Flux 0 or π in the Hubbard model on the zigzag ladder

Spin-½ electrons move on an infinite one-dimensional lattice. The bonds are of two types:
  α (first neighbours): j–(j+1), with t = 1
  β (second neighbours): j–(j+2), with t = 0.3
Each site has four bonds.

  H = −Σ_bonds t T_ij + Σ_sites U d_i,

with T_ij = Σ_σ (c†_iσ c_jσ + h.c.), n_i = n_i↑ + n_i↓ and d_i = n_i↑ n_i↓. Here U = 1. In a second model t has the opposite sign on j–(j+1) and j–(j+2), in every cell. Which has the lower ground-state energy per site e, at n = 1/3, 1/2, 1, 4/3 and 3/2 electrons per site?

Bounds are rounded outwards (lower ones down, upper ones up). Gaps come from the printed numbers.

Only the product of signs around a ring matters. The mean diagonal element of the k-th power of the matrix −t_ij sums closed walks of k steps. For k = 2 to 5 it is 2.18, −1.8, 8.2086 and −13.62 in the first model, and 2.18, 1.8, 8.2086 and 13.62 in the second, so rings of three sites tell them apart.

Lower bounds come from Anderson's argument. In a symmetry-averaged state equivalent terms have equal means, so one cell of H − μ Σ n_i has the same mean as any cluster operator h with the same total coefficient for each type of term. That mean is at least the lowest level of h over all particle numbers. In the second model the symmetries may change signs of c, so within a type a hopping on a reversed bond counts with a minus sign. The coefficients are optimized on the sites 0 1 2 3, and then on 0 1 2 3 4 5 6 7, there with T_ij and S_i·S_j allowed on further pairs (S_i the spin at i), in 11 s a point. Upper bounds are from matrix-product states of bond dimension up to 56. The gap between the two is given relative to the energy that the upper bound gains over uncorrelated sites, filled at random so as to minimize just the on-site terms.

For the first model at n = 1, with sites numbered from 1 as listed, the coefficients on four sites, at μ = 1.12, round to
  h = −0.5(T_12 + T_34)/2 − 0.5 T_23 − 0.3(T_13 + T_24)/2 + 0.12(d_1 + d_4)/2 + 0.88(d_2 + d_3)/2 − 0.08(n_1 + n_4)/2 − 1.04(n_2 + n_3)/2.
With 0, 1, 2, … electrons the lowest levels are about 0.00, −1.16, −2.17, −2.25, −2.301, −2.14, −1.97, −1.68, −1.24. The proved minimum gives e ≥ −2.3013 + 1.12 = −1.1813.

For the second, the coefficients on four sites, at μ = −0.35, round to
  h = 0.5(T_12 + T_34)/2 + 0.5 T_23 + 0.3(T_13 + T_24)/2 + 0.12(d_1 + d_4)/2 + 0.88(d_2 + d_3)/2 + 0.07(n_1 + n_4)/2 + 0.28(n_2 + n_3)/2.
The levels are about 0.00, −0.38, −0.61, −0.73, −0.831, −0.72, −0.59, 0.48, 1.70. The proved minimum gives e ≥ −0.8313 − 0.35 = −1.1813.

The table's other lower bounds, including all those on 8 sites, come from separate certificates that are not shown. Unless stated otherwise, what follows uses the better lower bound in each row.
n | model | lower bound, 4 sites | lower bound, 8 sites | upper bound | uncorrelated sites | gap
1/3 | first | −0.8482 | −0.8019 | −0.7778 | 0 | 3.1%
1/3 | second | −0.4779 | −0.4729 | −0.4686 | 0 | 0.92%
1/2 | first | −1.2439 | −1.0804 | −1.0351 | 0 | 4.4%
1/2 | second | −0.7072 | −0.6753 | −0.6658 | 0 | 1.4%
1 | first | −1.1813 | −1.0740 | −1.0401 | 0 | 3.3%
1 | second | −1.1813 | −1.0740 | −1.0401 | 0 | 3.3%
4/3 | first | −0.5414 | −0.5197 | −0.5101 | 0.3333 | 1.1%
4/3 | second | −0.9749 | −0.8712 | −0.8332 | 0.3333 | 3.3%
3/2 | first | −0.2072 | −0.1753 | −0.1658 | 0.5000 | 1.4%
3/2 | second | −0.7439 | −0.5804 | −0.5351 | 0.5000 | 4.4%

The second energy minus the first lies, at
  n = 1/3: between −0.4729 + 0.7778 = 0.3049 and −0.4686 + 0.8019 = 0.3333, so the first model is lower.
  n = 1/2: between −0.6753 + 1.0351 = 0.3598 and −0.6658 + 1.0804 = 0.4146, so the first model is lower.
  n = 1: between −1.0740 + 1.0401 = −0.0339 and −1.0401 + 1.0740 = 0.0339, so these bounds do not decide. The energies are in fact equal: up to signs of c the second model reverses every t, and so does particle–hole conjugation.
  n = 4/3: between −0.8712 + 0.5101 = −0.3611 and −0.8332 + 0.5197 = −0.3135, so the second model is lower.
  n = 3/2: between −0.5804 + 0.1658 = −0.4146 and −0.5351 + 0.1753 = −0.3598, so the second model is lower.
The 4-site bounds already decide n = 1/3, 1/2, 4/3 and 3/2. By continuity the two energies cross between n = 1/2 and 4/3.